Concavity between exact solutions for a sextic potential in two dimensions

(a) A particle in two dimensions has H = −∇² + V with V = r⁶ + r⁴ − 47r²/4 (ħ²/2m = 1). E₀ is its lowest energy with angular momentum ℓ = 1. Enclose E₀ using nearby potentials whose lowest states are known in closed form.
(b) As in (a), with V = r⁶ + r⁴ − 55r²/4 and ℓ = 2.
(c) As in (a), with V = r⁶ + r⁴ − 63r²/4 and ℓ = 3.

Bounds, including those on roots, are rounded outwards (lower ones down, upper ones up). Gaps and percentages come from the rounded numbers as printed.

(a) Writing ψ = re^(iθ)f(r) makes f a radial function in 4 dimensions, with ∇²f = f″ + 3f′/r and weight r³.

Let λ be the coefficient of r² in V, here −47/4. The lowest level E(λ) is a minimum of linear functions, so it is concave. With φ = e^(−r⁴/4 − r²/4),
  Hφ = [(λ + 23/4)r² + 2]φ
  H(r²φ) = [(λ + 39/4)r⁴ + 4r² − 8]φ
  H(r⁴φ) = [(λ + 55/4)r⁶ + 6r⁴ − 24r²]φ
  H(r⁶φ) = [(λ + 71/4)r⁸ + 8r⁶ − 48r⁴]φ
At λ = −4N − 23/4, H keeps polynomials of degree N in r², times φ. The N + 1 eigenfunctions so found have at most N nodes, so they are the lowest.

N = 0, λ = −23/4: E = 2.

N = 1, λ = −39/4: the matrix [[2, −8], [−4, 4]] has the characteristic polynomial E² − 6E − 24, with lowest root 3 − √33, between −2.7446 and −2.7445.

N = 2, λ = −55/4: the matrix [[2, −8, 0], [−8, 4, −24], [0, −4, 6]] has the characteristic polynomial E³ − 12E² − 116E + 528, with lowest root between −8.6065 and −8.6064.

N = 3, λ = −71/4: the matrix [[2, −8, 0, 0], [−12, 4, −24, 0], [0, −8, 6, −48], [0, 0, −4, 8]] has the characteristic polynomial E⁴ − 20E³ − 340E² + 4016E + 9600, with lowest root between −15.642 and −15.6419.

The chord from N = 1 to 2 lies under the curve, so E₀ ≥ (1/2)(−2.7446) + (1/2)(−8.6065) ≥ −5.6756. The chord from N = 3 to 2, continued, lies over it: E₀ ≤ (3/2)(−8.6064) − (1/2)(−15.642) ≤ −5.0886. The chord from N = 0 to 1, continued, lies over it: E₀ ≤ (3/2)(−2.7445) − (1/2)(2) ≤ −5.1167.

A rough trial state does no better. Take f = φ = r² e^(−3r²/2), so that f′/φ = 2/r − 3r. Averaging over the normalized φ², ⟨rⁿ⁺²⟩/⟨rⁿ⟩ = (n + 8)/6, so ⟨1/r²⟩ = 1, ⟨r²⟩ = 4/3, ⟨r⁴⟩ = 20/9 and ⟨r⁶⟩ = 40/9. Then
  kinetic = ⟨9r² − 12 + 4/r²⟩ = 12 − 12 + 4 = 4
  potential = ⟨r⁶ + r⁴ − 47r²/4⟩ = 40/9 + 20/9 − 47/3 = −9
and E₀ ≤ 4 − 9 = −5.

So −5.6756 ≤ E₀ ≤ −5.1167, a gap of 8.4% of the height above the bottom of the well (6.65). Numerically (uncertified) E₀ ≈ −5.52908. On the same scale the lower bound misses it by 2.2%, and the upper bounds −5.0886, −5.1167 and −5.0000 by 6.6%, 6.2% and 8.0%.

(b) Writing ψ = r²e^(2iθ)f(r) makes f a radial function in 6 dimensions, with ∇²f = f″ + 5f′/r and weight r⁵.

Let λ be the coefficient of r² in V, here −55/4. With φ = e^(−r⁴/4 − r²/4),
  Hφ = [(λ + 31/4)r² + 3]φ
  H(r²φ) = [(λ + 47/4)r⁴ + 5r² − 12]φ
  H(r⁴φ) = [(λ + 63/4)r⁶ + 7r⁴ − 32r²]φ
  H(r⁶φ) = [(λ + 79/4)r⁸ + 9r⁶ − 60r⁴]φ
At λ = −4N − 31/4, H keeps polynomials of degree N in r², times φ.

N = 0, λ = −31/4: E = 3.

N = 1, λ = −47/4: the matrix [[3, −12], [−4, 5]] has the characteristic polynomial (E + 3)(E − 11), with lowest root −3.

N = 2, λ = −63/4: the matrix [[3, −12, 0], [−8, 5, −32], [0, −4, 7]] has the characteristic polynomial E³ − 15E² − 153E + 951, with lowest root between −9.9574 and −9.9573.

N = 3, λ = −79/4: the matrix [[3, −12, 0, 0], [−12, 5, −32, 0], [0, −8, 7, −60], [0, 0, −4, 9]] has the characteristic polynomial E⁴ − 24E³ − 434E² + 6552E + 15921, with lowest root between −17.9045 and −17.9044.

The chord from N = 1 to 2 lies under the curve, so E₀ ≥ (1/2)(−3) + (1/2)(−9.9574) ≥ −6.4787. The chord from N = 3 to 2, continued, lies over it: E₀ ≤ (3/2)(−9.9573) − (1/2)(−17.9045) ≤ −5.9837. The chord from N = 0 to 1, continued, lies over it: E₀ ≤ (3/2)(−3) − (1/2)(3) ≤ −6.

A trial state does better. Take f = φ = r⁴ e^(−2r²), so that f′/φ = 4/r − 4r. Averaging over the normalized φ², ⟨rⁿ⁺²⟩/⟨rⁿ⟩ = (n + 14)/8, so ⟨1/r²⟩ = 2/3, ⟨r²⟩ = 7/4, ⟨r⁴⟩ = 7/2 and ⟨r⁶⟩ = 63/8. Then
  kinetic = ⟨16r² − 32 + 16/r²⟩ = 28 − 32 + 32/3 = 20/3
  potential = ⟨r⁶ + r⁴ − 55r²/4⟩ = 63/8 + 7/2 − 385/16 = −203/16
and E₀ ≤ 20/3 − 203/16 = −289/48 < −6.0208.

So −6.4787 ≤ E₀ ≤ −6.0208, a gap of 4.9% of the height above the bottom of the well (9.33). Numerically (uncertified) E₀ ≈ −6.35552. On the same scale the lower bound misses it by 1.3%, and the upper bounds −5.9837, −6.0000 and −6.0208 by 4.0%, 3.8% and 3.6%.

(c) Writing ψ = r³e^(3iθ)f(r) makes f a radial function in 8 dimensions, with ∇²f = f″ + 7f′/r and weight r⁷.

Let λ be the coefficient of r² in V, here −63/4. With φ = e^(−r⁴/4 − r²/4),
  Hφ = [(λ + 39/4)r² + 4]φ
  H(r²φ) = [(λ + 55/4)r⁴ + 6r² − 16]φ
  H(r⁴φ) = [(λ + 71/4)r⁶ + 8r⁴ − 40r²]φ
  H(r⁶φ) = [(λ + 87/4)r⁸ + 10r⁶ − 72r⁴]φ
At λ = −4N − 39/4, H keeps polynomials of degree N in r², times φ.

N = 0, λ = −39/4: E = 4.

N = 1, λ = −55/4: the matrix [[4, −16], [−4, 6]] has the characteristic polynomial E² − 10E − 40, with lowest root 5 − √65, between −3.0623 and −3.0622.

N = 2, λ = −71/4: the matrix [[4, −16, 0], [−8, 6, −40], [0, −4, 8]] has the characteristic polynomial E³ − 18E² − 184E + 1472, with lowest root between −10.9774 and −10.9773.

N = 3, λ = −87/4: the matrix [[4, −16, 0, 0], [−12, 6, −40, 0], [0, −8, 8, −72], [0, 0, −4, 10]] has the characteristic polynomial E⁴ − 28E³ − 516E² + 9584E + 22144, with lowest root between −19.7666 and −19.7665.

The chord from N = 1 to 2 lies under the curve, so E₀ ≥ (1/2)(−3.0623) + (1/2)(−10.9774) ≥ −7.0199. The chord from N = 3 to 2, continued, lies over it: E₀ ≤ (3/2)(−10.9773) − (1/2)(−19.7666) ≤ −6.5826. The chord from N = 0 to 1, continued, lies over it: E₀ ≤ (3/2)(−3.0622) − (1/2)(4) ≤ −6.5933.

A trial state does better. Take f = φ = r⁴ e^(−2r²), so that f′/φ = 4/r − 4r. Averaging over the normalized φ², ⟨rⁿ⁺²⟩/⟨rⁿ⟩ = (n + 16)/8, so ⟨1/r²⟩ = 4/7, ⟨r²⟩ = 2, ⟨r⁴⟩ = 9/2 and ⟨r⁶⟩ = 45/4. Then
  kinetic = ⟨16r² − 32 + 16/r²⟩ = 32 − 32 + 64/7 = 64/7
  potential = ⟨r⁶ + r⁴ − 63r²/4⟩ = 45/4 + 9/2 − 63/2 = −63/4
and E₀ ≤ 64/7 − 63/4 = −185/28 < −6.6071.

So −7.0199 ≤ E₀ ≤ −6.6071, a gap of 3.3% of the height above the bottom of the well (12.6). Numerically (uncertified) E₀ ≈ −6.91108. On the same scale the lower bound misses it by 0.86%, and the upper bounds −6.5826, −6.5933 and −6.6071 by 2.6%, 2.5% and 2.4%.